Sum-rule bounds on the frontier π polarizability of phthalimide

Phthalimide, C₈H₅NO₂, has the SMILES O=C1NC(=O)c2ccccc12, whose order numbers its heavy atoms. It is held planar, with these (y, z) in Å and their images under y → −y: O1 (−2.31, −2.11), C2 (−1.17, −1.68), N3 (0, −2.45), C6 (0.70, −0.26), C7 (1.42, 0.92), C8 (0.70, 2.12). Hydrogens lie on the outer bisectors, with N–H = 1.01 Å and C–H = 1.09 Å. Ĥ is the Coulomb Hamiltonian of 8 of its 12 valence π electrons (68 electrons in all are frozen) in 9 orbitals: π₃² π₄² π₅² π₆² of Hartree–Fock (RHF) in 6-31G, and the 5 virtual π combinations closest to the STO-3G space. Its rounded integrals define a finite-basis problem, not the continuum one. Energies are in Eh, with totals counted from E(RHF) = −509.859 Eh. The Fock levels are π₃ −0.532, π₄ −0.430 (48% on N3), π₅ −0.376 (25% each on C8 and C9), π₆ −0.375 (31% each on C10 and C7), π₇ 0.099 (15% each on C2 and C4), π₈ 0.172 (29% each on C10 and C7), π₉ 0.260 (22% each on C8 and C9), π₁₀ 0.310 (25% each on C2 and C4) and π₁₁ 0.443 (19% each on C11 and C6). Percentages are uncertified weights of orbitals on atoms and, below, of vectors in excitations i → a of the RHF determinant (only the largest are listed).

ψ is the lowest of 2676 ¹A₁ states (in C₂v). An excited state n, at ω above it, has strength s = |⟨n|Y|ψ⟩|², where Y sums the electrons' coordinates. Bound α_yy = 2Σs/ω, and likewise α_zz, in atomic units, from the sums m_k = Σsωᵏ, which are expectation values in ψ, and a sharp floor under ω. Bounds are rounded outwards. Widths are taken from the printed bounds; other table entries, intermediate steps and diagnostics use unrounded values.

Y takes ψ into 2616 excited ¹B₂ states, as 27% π₄ → π₇, 20% π₅ → π₇ and 14% π₆ → π₈. The lowest (65% π₅ → π₇) has ω ≥ Δ = 0.277. Both ψ and Δ come from an untimed diagonalization, and are then verified. The sums are m₀ = 9.47321, m₁ = 4.04682, m₂ = 1.81981 and m₃ = 0.888039. Putting every ω at Δ gives Unsöld's α_yy ≤ 2m₀/Δ = 18.946/0.277 ≈ 68.4. The mean is a₁ = m₁/m₀ = 0.42719, so by convexity α_yy ≥ 18.946/0.42719 ≈ 44.3. With the variance b₁² = m₂/m₀ − a₁² ≈ 0.00961, the worst case is a 2×2 matrix with elements a₁, b₁ and a* that has one level at Δ. That needs a* = 0.277 + 0.00961/(0.42719 − 0.277) ≈ 0.3410, so α_yy ≤ 18.946/(0.42719 − 0.00961/0.3410) ≈ 47.5. From m₃ the true element is a₂ ≈ 0.7878, and 18.946/(0.42719 − 0.00961/0.7878) ≈ 45.65 is a lower bound again. In general the sums through m_2k fix k Lanczos steps, and α_yy = 2m₀/(a₁ − b₁²/(a₂ − b₂²/…)). As the derivatives of 1/ω alternate in sign, this is too low when cut off after a_k (Gauss), and too high when closed by the a* that puts a pole at Δ (Radau):
k | a_k | b_k | a* | α_yy ≥ | ≤ | width/middle
1 | 0.4272 | 0.09805 | 0.3410 | 44.3 | 47.5 | 7.0%
2 | 0.7878 | 0.3402 | 0.5361 | 45.65 | 46.17 | 1.1%
3 | 0.9599 | 0.4026 | 0.6593 | 45.89 | 46.01 | 0.26%
4 | 1.386 | 0.5307 | 0.6645 | 45.941 | 45.964 | 0.050%
5 | 1.561 | 0.7176 | 0.8512 | 45.9484 | 45.9547 | 0.014%

The 5 steps take 32 ms. At k = 2, Gauss puts the rounded strengths 8.898 at 0.402 and 0.575 at 0.813, and Radau 1.281 at 0.277, 8.027 at 0.439 and 0.165 at 1.035. The uncertified spectrum's main lines are 1.51 at 0.362 (31% π₄ → π₇), 1.93 at 0.377 (68% π₆ → π₈) and 2.30 at 0.452 (36% π₄ → π₉). Radau's pole at Δ gives 20% of its bound, but the real level only 0.71% of α_yy. The upper side has 42% of the unrounded slack. The oscillator strengths sum to 2m₁ = 8.09, against 8 active electrons.

Z takes ψ into 2675 excited ¹A₁ states, as 42% π₅ → π₈, 35% π₆ → π₇ and 5.7% π₆ → π₉. The lowest (44% π₆ → π₇) has ω ≥ Δ = 0.224. Here m₀ = 6.820, so α_zz ≤ 13.64/0.224 ≈ 60.9, and then:
k | a_k | b_k | a* | α_zz ≥ | ≤ | width/middle
1 | 0.3860 | 0.09090 | 0.2750 | 35.3 | 38.4 | 8.4%
2 | 0.7535 | 0.3313 | 0.4534 | 36.37 | 36.89 | 1.4%
3 | 0.9524 | 0.4770 | 0.6800 | 36.56 | 36.71 | 0.41%
4 | 1.357 | 0.6199 | 0.7913 | 36.614 | 36.657 | 0.12%

By each table's last row, the difference α_yy − α_zz lies in [9.2914, 9.3407], and its sign is settled at k = 1. At a frequency ν < 0.277, 2/ω becomes 1/(ω − ν) + 1/(ω + ν). At k = 5, the ν² coefficient of α_yy lies in [291.5, 292.6], and α_yy(ν) in:
ν | k = 1 | k = 2 | k = 5
0.083 | [46.0, 50.3] | [47.63, 48.45] | [48.056, 48.073]
0.17 | [52.6, 63.6] | [55.3, 58.3] | [56.47, 56.63]
0.25 | [67.4, 146.8] | [73.6, 104.5] | [78.5, 82.9]